Two qubits with XX coupling, and one mode with anisotropic coupling

With Pauli matrices X, Y, Z and an untruncated oscillator a, in units of a's quantum,
H = 0.5(Z₁ + Z₂) + X₁X₂ + a†a + [(0.8(X₁ + X₂) + 0.4i(Y₁ + Y₂))a† + h.c.].
Bound the ground energy E from below, by sums of squares and by constraints on the ground state's moments.

Bounds are rounded outwards (lower ones down, upper ones up). Gaps and percentages come from the printed numbers, unless stated otherwise.

H is real and commutes with Z₁Z₂(−1)^(a†a) and the relabelling (2 → 1, 1 → 2). A Ritz state with up to 16 quanta gives E ≤ −2.21055, which is S ≈ 0.796 below the uncoupled level at −1.4142. Dropping the square A†A with A = 0.8(X₁ + X₂) + 0.4i(Y₁ + Y₂) + a leaves −1.6 + 1.14(Z₁ + Z₂) − 0.28X₁X₂ − 0.32Y₁Y₂, so E ≥ −3.8804, a gap of 2.1 S.

Any other squares A†A may be dropped too, if what remains acts on the qubits alone. Letting A combine a, a† and qubit operators of the same symmetry gives −2.4871, closing 83% of that gap. Further terms in A, the best pair first, with the runners-up in brackets:
X₁X₂a and X₁X₂a†: −2.4678, 85% closed (in their place, the pair with Z₁Z₂a would reach about −2.4721 and that with Y₁Y₂a −2.4816).

Pruned and rounded, such a certificate is H = R + Σ Qᵢⱼvᵢ†vⱼ, with Q positive semidefinite and given by its lower triangle:
v = (X₁ + X₂, i(Y₁ + Y₂), i(Y₁Z₂ + Z₁Y₂), a, a†, X₁X₂a, X₁X₂a†),
Q = [0.659; −0.226, 0.232; −0.058, 0.024, 0.006; 0.172, 0.093, −0.011, 0.292; 0.337, −0.307, −0.034, −0.059, 0.432; 0.282, −0.025, −0.023, 0.05, 0.012, 0.251; 0.009, 0.025, 0, −0.012, −0.05, 0.059, 0.025].
Expanding reproduces H's terms with oscillators, here up to adjoints and relabelling:
X₁a: 0.172 + 0.337 + 0.282 + 0.009 = 0.8
iY₁a: −0.093 − 0.307 = −0.4
a†a: 0.292 + 0.432 + 0.251 + 0.025 = 1
X₁Z₂a: 0.025 − 0.025 = 0
iY₁Z₂a: 0.011 − 0.034 + 0.023 = 0
a²: −0.059 + 0.059 = 0
X₁X₂a²: −0.012 + 0.012 = 0
X₁X₂a†a: 2·0.05 − 2·0.05 = 0
What remains is R = −2.251 − 0.23X₁X₂ − 0.232(Y₁Y₂ + Z₁Z₂), whose lowest eigenvalue gives E ≥ −2.485. This short version closes 84% of the first gap.

Allowing every A that is linear in the oscillator is the same as minimizing ⟨H⟩ over moments of degree 2 with all ⟨A†A⟩ ≥ 0, and gives −2.2260. An eigenstate also has ⟨[H, O]⟩ = 0, which that optimum violates. Of the most violated cases, these four gain most, with shares from unrounded bounds:
[H, X₁a] = −0.8 + 0.4Z₁ − 0.8X₁X₂ − 0.4iX₁Y₂ − X₁a + iY₁a − 0.8(Z₁a² − Z₁a†a) has the mean 0.073. Imposed alone, it closes 23% of what is left.
[H, X₁Z₂a] = −0.8Z₂ − 0.4(X₁X₂ − Z₁Z₂) − 0.8iX₁Y₂ − 2iY₂a − X₁Z₂a + iY₁Z₂a + 0.8(X₁X₂a² − X₁X₂a†a − Z₁Z₂a² + Z₁Z₂a†a) − 1.6i(X₁Y₂a² + X₁Y₂a†a) has the mean 0.051. Imposed alone, it closes 4.0% of what is left.
[H, iY₁a] = 0.4 − 0.8Z₁ − 0.8iY₁X₂ + 0.4Y₁Y₂ + X₁a − iY₁a − 2Z₁X₂a − 1.6(Z₁a² + Z₁a†a) has the mean 0.051. Imposed alone, it closes 2.1% of what is left.
[H, iY₁Z₂a] = 0.4Z₂ − 0.4iY₁X₂ + 0.8(Y₁Y₂ − Z₁Z₂) + X₁Z₂a − iY₁Z₂a + 0.8i(Y₁X₂a² − Y₁X₂a†a) + 1.6(Y₁Y₂a² + Y₁Y₂a†a − Z₁Z₂a² − Z₁Z₂a†a) has the mean 0.073. Imposed alone, it closes under 1% of what is left.
A ground state has ⟨O†[H, O]⟩ ≥ 0 as well, since O cannot lower its energy. One case limits the fourth moment:
O = a²: ⟨1.6(X₁a†²a + X₂a†²a) + 0.8i(Y₁a†²a + Y₂a†²a) + 2a†²a²⟩ ≤ 0.

In the table O runs over the products whose commutator fits the degree, and ⟨Oᵢ†[H, Oⱼ]⟩ is a positive matrix.
constraints | moments | lower bound | gap/S | time
degree 2: squares | 19 | −2.2260 | 0.019 | 9 ms
and [H, O] | 19 | −2.2179 | 0.0092 | 10 ms
and O†[H, O] | 19 | −2.2179 | 0.0092 | 30 ms
degree 4: squares alone | 44 | −2.2260 | 0.019 | 30 ms
and O†[H, O] for O = a² | 44 | −2.2137 | 0.0040 | 20 ms
and [H, O] | 44 | −2.2119 | 0.0017 | 20 ms
and O†[H, O] | 44 | −2.21093* | 4.8e-4 | 70 ms
*Proved, but the solver was too inaccurate to tell whether these constraints give more.
Squares of degree 4 alone gain nothing, as their quartic terms cannot cancel. The solver's residuals are bounded with the ground state's ‖aᵏψ‖ ≤ 2.4ᵏ, which follows from taking those powers for O. Maximizing ⟨H⟩ under the last row's constraints gives E ≤ −2.21031 with no trial state.

With ⟨H⟩ held below the Ritz bound, the sixth row encloses these moments of the equal mixture of ground states:
moment | first row's optimum (uncertified) | proved
⟨Z₁⟩ | −0.559 | [−0.581, −0.574]
⟨X₁X₂⟩ | 0.179 | [0.13, 0.18]
⟨X₁a⟩ | −0.693 | [−0.66, −0.62]
⟨iY₁a⟩ | 0.282 | [0.286, 0.293]
⟨a²⟩ | 0.883 | [0.76, 0.82]
⟨a†a⟩ | 0.821 | [0.69, 0.75]